15 + 2 unequal charges on the sphere S² with the long-range repulsion −r

17 classical particles lie on the unit sphere in ℝ³: 15 of kind A with charge q = 1 and 2 of kind B with charge q = 2. A pair at chord distance r has the energy qq′ times −r. Enclose the lowest total energy E₀.

Bounds are rounded outwards (lower ones down, upper ones up) after allowing for numerical error, which can move even a round value. Unless stated otherwise, gaps come from the printed bounds, and shares of the gap are rounded so that they add up.

With t = x·y = 1 − r²/2, two unit charges have f(t) = −(2 − 2t)^(1/2). The zonal polynomials of S² are P₁ = t, P₂ = (3t² − 1)/2, P₃ = (5t³ − 3t)/2, P₄ = (35t⁴ − 30t² + 3)/8, … By the addition theorem, Σ_ij z_i z_j P_k(t_ij) ≥ 0 for any weights z.

First take z = q. Then any h = Σ c_k P_k ≤ f with c₁, c₂, … ≥ 0 gives E₀ ≥ [361c₀ − 23h(1)]/2, as Σq = 19 and Σq² = 23. That is the Delsarte–Yudin problem for M = 361/23 ≈ 15.696 equal particles. If their low multipoles vanished, a particle's partners would have Σ t^j = M⟨t^j⟩ − 1, with the uniform average ⟨t^j⟩, that is −1, 4.2319, −1, 2.1391, −1, 1.2422, … The best h of degree m touches f at the nodes t of their Gauss or Radau rule, with weights w, and proves 11.5 Σ w f. The table uses the unrounded t and w.
m | t (w) | f(t) | lower bound
1 | −0.068 (14.7) | −1.462 | −247.01
2 | −1 (3.61), 0.236 (11.08) | −2.000, −1.236 | −240.67
3 | −0.618 (7.11), 0.447 (7.59) | −1.799, −1.052 | −238.800
4 | −1 (1.52), −0.377 (7.13), 0.530 (6.05) | −2.000, −1.660, −0.9696 | −238.407
5 | −0.826 (3.4), −0.191 (6.07), 0.569 (5.22) | −1.911, −1.543, −0.9287 | −238.305

A single h touches f at the same t for all pairs, whatever their charges. Instead give pairs of the kinds a and b their own h_ab = c_ab + Σ G_k[a, b] P_k ≤ f. If the matrices G_k are positive semidefinite, each multipole term T_k = ½ Σ_ij q_i q_j G_k[a_i, a_j] P_k(t_ij) is nonnegative, and E is a constant plus Σ_pairs qq′(f − h_ab) + Σ T_k. A certificate of degree 4, checked in interval arithmetic, is
h_AA = −1.34258 + 0.7779 P₁ + 0.1582 P₂ + 0.0526 P₃ + 0.0148 P₄
h_AB = −1.34569 + 0.7673 P₁ + 0.1453 P₂ + 0.0408 P₃ + 0.0084 P₄
h_BB = −1.34985 + 0.7569 P₁ + 0.1335 P₂ + 0.0317 P₃ + 0.0048 P₄
The G_k pass an exact positivity test, with determinants 4.3×10⁻⁵, 7.6×10⁻⁶, 2.8×10⁻⁶, 4.8×10⁻⁷. The constant is qq′c_ab for each pair, less ½q² Σ_k G_k[a, a] for each particle:
E₀ ≥ 105 × (−1.34258) + 60 × (−1.34569) + 4 × (−1.34985) − 7.5 × 1.0035 − 4 × 0.9269 = −238.34555.

Semidefinite programs give the best certificates. The middle columns are the dual optimum's nearest shell with at least 0.05 partners, as t (partners), and are uncertified.
degree | A around A | A around B | B around B | lower bound | seconds
1 | −0.042 (14) | −0.107 (15) | −0.176 (1) | −246.97 | 0.06
2 | 0.273 (10.65) | 0.177 (10.95) | 0.074 (1) | −240.63 | 0.1
4 | 0.588 (5.69) | 0.41 (6.53) | 0.253 (0.8) | −238.341 | 0.2
5 | 0.641 (4.64) | 0.415 (6.57) | 0.241 (0.74) | −238.2193 | 0.2
7 | 0.645 (4.53) | 0.46 (5.1) | 0.307 (1) | −238.1922 | 0.3
12 | 0.647 (4.49) | 0.456 (5.12) | 0.316 (1) | −238.19112 | 0.4
20 | 0.648 (4.48) | 0.457 (5.12) | 0.314 (1) | −238.19101 | 0.8

The best of 800 numerical descents (point group C2v) has its nearest pairs in these ranges (up to four in a row).
pairs | t (partners) | energy of all such pairs
A around A | 0.69 to 0.56 (4.27), 0.39 (0.27), 0.33 (0.27), 0.16 to −0.11 (4.27) | −144.03862
A around B | 0.48 to 0.45 (5), −0.24 to −0.31 (6), −0.71 (1), −0.81 (1) | −89.44735
B around B | 0.31 (1) | −4.69562
So −238.19101 ≤ E₀ ≤ −238.18159. Relative to the correlation energy (the 12.85 saved over random positions), the gap is 0.96% with a single h of degree 5, and with matrices 68% at degree 1, 19% at 2, 1.2% at 4, 0.29% at 5, 0.083% at 7, 0.074% at 12 and 0.073% at 20.

From unrounded values, the last gap comes from f − h on AA pairs (33%), T₆ (27%), T₄ (14%), T₇ (9%) and other terms, each no larger (17% in all). In the degree-20 certificate, the top eigenvectors of G₁, G₂, …, times the charges, weight a B 1.96, 1.77, 1.41, 0.85 times as much as an A, against the charge ratio 2.